Counting the vibrational levels of ⁶³Cu–³He

Let ρ = r/(4.8 Å) > 0 be the scaled separation in ⁶³Cu–³He, and u = 1/ρ. Without rotation, in cm⁻¹,

H = −B d²/dρ² + V, B = 0.2542, V = −5.14u⁶ − 10.39u⁸ + 11.5u¹⁰.

B belongs to the reduced mass 2.878 daltons. V was fitted to counterpoise-corrected CCSD(T) energies in a diffuse triple-zeta basis from 4.1 to 8.4 Å (rms error 3% of the depth), so its coefficients are not the true long-range constants. The rounded numbers define H, whose continuum starts at 0.

Bound the number N of negative eigenvalues, and the scattering length of this model. All claims are about this model, not about experiment.

Bounds on the scattering length, and figures marked "at least" or "at most", are rounded outwards (lower ones down, upper ones up).

The substitution ψ(ρ) = ρφ(u) turns ⟨H⟩/B into ∫(φ′² + qφ²)du, where bound states have φ(0) = 0, and

q = V/(Bu⁴) ≈ −20.22u² − 40.87u⁴ + 45.24u⁶.

The long tail is now a finite well, since q ≥ 0 beyond u ≈ 1.12187. Bargmann's bound is the integral of u|q| over that well, about 8.008 + 13.582 − 14.19 = 7.4, so N ≤ 7.

The curve Au¹⁰ − Cu⁶ is solvable at zero energy, by u·exp(−√(A/B)u⁴/4) times Laguerre polynomials, and gains a level each time C/√(AB) passes 5, 13, 21, …. It lies under V for A = 5.9 and C = 9.96, as 4.82 − 10.39u² + 5.6u⁴ ≥ 0. Then C/√(AB) = 8.13, so N ≤ 1.

By Sturm's oscillation theorem, N is the number of nodes of the solution of φ″ = qφ that decays into the repulsive wall; it need not vanish at u = 0. Enclose q between staircases and integrate from a point beyond which q ≥ 0. The higher staircase, started with φ = 0, raises H and can only lose nodes. The lower one, started with φ′ = 0, can only gain them. On 5 steps of 0.23, with the phase 0.23√(−q) of each step in units of π:

u | q at most | phase | nodes so far | q at least | phase | nodes so far
1.15 to 0.92 | 6.5 | – | 0 | −19 | 0.32 | 0
0.92 to 0.69 | −14 | 0.27 | 0 | −19.2 | 0.32 | 1
0.69 to 0.46 | −5.6 | 0.17 | 0 | −14.1 | 0.27 | 1
0.46 to 0.23 | −1.1 | 0.08 | 0 | −5.7 | 0.17 | 1
0.23 to 0 | 0 | – | 0 | −1.2 | 0.08 | 1

These staircases give 0 ≤ N ≤ 1. Once the two counts agree, no level crosses zero between the staircases, and the scattering length −4.8φ′(0)/φ(0) Å lies between theirs. Starting from u = 1.7:

steps | N | scattering length (Å) | time
16 | 1 | [7.1, 12.7] | 20 ms
64 | 1 | [8.5, 9.7] | 80 ms
256 | 1 | [8.90, 9.21] | 10 ms
1024 | 1 | [9.017, 9.089] | 50 ms

So ⁶³Cu–³He has exactly 1 vibrational level in this model. Bargmann's integral is 7.40 times that, and the solvable curve is sharp. The semiclassical count, the integer part of ∫√(−q)du/π + 3/8 = 1.291, is right. Gribakin and Flambaum's estimate of the length is 4.86526(1 − tan 0.7910669π) = 8.613 Å, which is too low by at least 0.40 Å. Some other isotopes, with 1024 steps:

pair | B | semiclassical | N | scattering length (Å)
⁶⁵Cu–³He | 0.2539 | 1.29 | 1 | [9.007, 9.079]
⁶³Cu–⁴He | 0.1944 | 1.42 | 1 | [6.970, 7.038]

Gaps and ratios use the printed bounds unless stated. Intermediate decimals and uncertified values are each rounded from full precision.